Boundary terms in a cluster bound for the Hubbard model on a chain with four-rings and four sites per cell at n = 1

Spin-½ electrons move on an infinite one-dimensional lattice with sites A, B, C and D in each cell. Each cell's bonds, with the far end's cell offset in brackets, are of five types:
  α: A–B, C–D
  β: A–C
  γ: B–D
  δ: A–B(1), D–C(1)
  ζ: B–D(1)
Coordination numbers are 3 for A and C, and 4 for B and D.

  H = −Σ_bonds t T_ij + Σ_sites (U/2) q_i²,

with T_ij = Σ_σ (c†_iσ c_jσ + h.c.) and q_i = n_i − 1. Here t = 1 and U = 4. There is n = 1 electron per site, and e is the ground-state energy per site.

Take the cluster A0 B0 C0 D0 C1 D1, with sites numbered 1 to 6 in that order. Sites are named by position, so B1 is site B of cell 1. Which equalities between the means of equivalent operators raise its lower bound on e most, starting from equal weights?

Bounds are rounded outwards (lower ones down, upper ones up). Gaps and percentages come from the printed numbers.

Averaging a ground state over the lattice's symmetries keeps its energy and gives equivalent terms equal means. The equivalent sites are A ~ C and B ~ D. So if a cluster operator h has the same total coefficient, for each type of term, as one cell of H, then 4e = ⟨h⟩, which is at least the lowest level λ of h over all sectors of particle number and Sᶻ. Particle–hole symmetry makes a chemical potential unnecessary. A cluster's means refer to the lowest state of h, or to a mixture if there are several. The cluster has the bonds α 12 34 56, β 13, γ 24, δ 45, ζ 26. Equal weights give
  h = −(2/3)(T_12 + T_34 + T_56) − (T_13 + T_24 + T_26) − 2 T_45 + (4/3)(q_1² + q_2² + q_3² + q_4² + q_5² + q_6²),
and e ≥ −1.3606. The largest sector has 400 states. Some of the means that should agree are (uncertified)
  q_1² 0.263, q_3² 0.252, q_5² 0.342;
  q_2² 0.247, q_4² 0.353, q_6² 0.211;
  T_12 0.594, T_34 0.444, T_56 0.075.

Upper bounds come from trial states. Uncorrelated sites, filled at random so as to minimize just the on-site terms, have energy 0. A Hartree–Fock state (local spins up to 0.35, hardly any net spin) gives e ≤ −0.7249. Matrix-product states of bond dimension 16, 40 and 100 give e ≤ −0.7125, −0.7893 and −0.8126. A gap is the distance from a lower bound to −0.8126, relative to the energy 0.8126 gained over the uncorrelated sites.

If operators F and G are equivalent in the lattice, a multiple of F − G may be added to h, and the best one forces ⟨F⟩ = ⟨G⟩. We write S_i for the spin at i, X_ij = Σ_σ (c†_iσ c_jσ + h.c.)(n_i,−σ − ½), Y_ij = Σ_σ (c†_iσ c_jσ + h.c.)(n_i,−σ − n_j,−σ)² and S_ij = ½ c†_i σ c_j + h.c. (σ being the Pauli matrices). For the five types of operator whose means disagree most, among simple ones on up to three orbitals, imposing just the most violated relation gives
  T_12 − T_56, with mean 0.519: e ≥ −1.3334;
  Y_12 − Y_56, with mean 0.336: e ≥ −1.3429;
  S_6·S_25 − S_2·S_16, with mean 0.286: e ≥ −1.3343;
  q_6² T_12 − q_2² T_56, with mean 0.182: e ≥ −1.3373;
  q_4² T_13 − q_2² T_13, with mean 0.179: e ≥ −1.3505.
Each step below makes such trials and keeps the best, reoptimizing all coefficients. An arrow is a translation, and ~ another symmetry.
step | F | G | their sites | ⟨F⟩, ⟨G⟩ before | both after | lower bound | its rise as a share of the starting gap
1 | T_12 | T_56 | A0 B0 ~ C1 D1 | 0.594, 0.075 | 0.291 | −1.3334 | 5.0%
2 | q_4² | q_2² | D0 ~ B0 | 0.342, 0.190 | 0.279 | −1.3104 | 4.2%
3 | X_25 | X_61 | B0 C1 ~ D1 A0 | 0.099, −0.022 | 0.035 | −1.3023 | 1.5%
4 | X_52 | X_16 | C1 B0 ~ A0 D1 | 0.088, 0.016 | 0.060 | −1.2975 | 0.9%
5 | q_5² | q_1² | C1 ~ A0 | 0.301, 0.239 | 0.282 | −1.2935 | 0.7%
6 | q_1² T_34 | q_3² T_12 | A0 C0 D0 ~ C0 A0 B0 | 0.135, 0.063 | 0.098 | −1.2902 | 0.6%
7 | X_23 | X_41 | B0 C0 ~ D0 A0 | 0.121, 0.040 | 0.070 | −1.2845 | 1.0%
8 | T_34 | T_12 | C0 D0 ~ A0 B0 | 0.371, 0.282 | 0.316 | −1.2827 | 0.3%
9 | S_3·S_4 | S_5·S_6 | C0 D0 → C1 D1 | −0.016, −0.046 | −0.031 | −1.2818 | 0.2%
10 | S_1·S_25 | S_5·S_16 | A0 B0 C1 ~ C1 A0 D1 | 0.027, 0.014 | 0.020 | −1.2817 | 0.02%
11 | S_1·S_2 | S_5·S_6 | A0 B0 ~ C1 D1 | −0.022, −0.030 | −0.028 | −1.2816 | 0.02%

Steps 3, 4, 6, 7, 9, 10 and 11 bring in operators that h did not contain. Rounded to three decimals, the final certificate adds to h
  0.848(T_12 − T_56) + 0.664(q_4² − q_2²) + 0.817(X_25 − X_61) + 0.848(X_52 − X_16) + 0.694(q_5² − q_1²) + 0.479(q_1² T_34 − q_3² T_12) + 0.613(X_23 − X_41) + 0.196(T_34 − T_12) + 0.203(S_3·S_4 − S_5·S_6) + 0.097(S_1·S_25 − S_5·S_16) + 0.099(S_1·S_2 − S_5·S_6).
With 0, 1, 2, … electrons the lowest levels are about 8.00, 2.99, −0.79, −3.10, −4.44, −5.126, −5.126, −5.126, −4.44, −3.10, −0.79, 2.99, 8.00. The proved minimum gives e ≥ −5.1263/4 ≥ −1.2816.

Optimizing the weights of H's terms imposes 6 relations and gives −1.3050. Whole families, with P_ij = c†_i↑ c†_i↓ c_j↓ c_j↑ + h.c. and R_kij = c†_k↑ c†_k↓ (c_i↓ c_j↑ + c_j↓ c_i↑) + h.c., add to that:
family | more relations | lower bound | share of that gap closed
+ X_ij | 4 | −1.2820 | 4.7%
+ S_k·S_ij | 4 | −1.2919 | 2.7%
+ q_k² T_ij | 8 | −1.2933 | 2.4%
+ S_i·S_j | 4 | −1.2998 | 1.1%
+ Y_ij | 2 | −1.3001 | 1.0%
+ q_k² S_i·S_j | 12 | −1.3001 | 1.0%
+ q_i² q_j² | 4 | −1.3006 | 0.9%
+ P_ij | 4 | −1.3006 | 0.9%
+ q_i q_j | 4 | −1.3016 | 0.7%
+ R_kij | 4 | −1.3027 | 0.5%
+ q_k T_ij | 4 | −1.3032 | 0.4%
+ the families on up to two orbitals together | 22 | −1.2810 | 4.9%
+ the families on up to three orbitals together | 54 | −1.2809 | 4.9%
The first eight families' largest mismatches at the optimized weights are X_25 0.107 against X_61 −0.006; S_6·S_25 0.031 against S_2·S_16 −0.116; q_6² T_12 0.095 against q_2² T_56 0.001; S_1·S_2 −0.032 against S_5·S_6 −0.096; Y_56 0.273 against Y_34 0.202; q_5² S_1·S_2 −0.010 against q_1² S_5·S_6 −0.024; q_5² q_6² 0.084 against q_3² q_4² 0.075; P_16 −0.001 against P_25 −0.015.
The last row took 0.6 s from a warm start, and the eleven chosen relations reach 99.1% of its gain over their starting point.

The gap 0.4683 of the best bound splits among the terms of H by the difference of their uncertified means:
term | coefficient per site | mean in the bound | in the best trial state | part of the gap
q_i² on A and C | 1 | 0.27828 | 0.26331 | −0.0150
q_i² on B and D | 1 | 0.27795 | 0.26684 | −0.0111
T_ij on α bonds | −0.5 | 0.30689 | 0.81455 | −0.2538
T_ij on β bonds | −0.25 | 1.73246 | 0.87381 | 0.2147
T_ij on γ bonds | −0.25 | −0.19442 | 0.61663 | −0.2028
T_ij on δ bonds | −0.5 | 1.73229 | 0.86480 | 0.4337
T_ij on ζ bonds | −0.25 | 1.73210 | 0.52197 | 0.3025
These approximate parts add up to 0.4682.

Result: −1.2809 ≤ e ≤ −0.8126, a gap of 58%. The lower bound comes from adding the families on up to three orbitals together, by a separate certificate that is not shown. The best mean-field energy found, −0.7249, is too high by 0.0877 to 0.5560.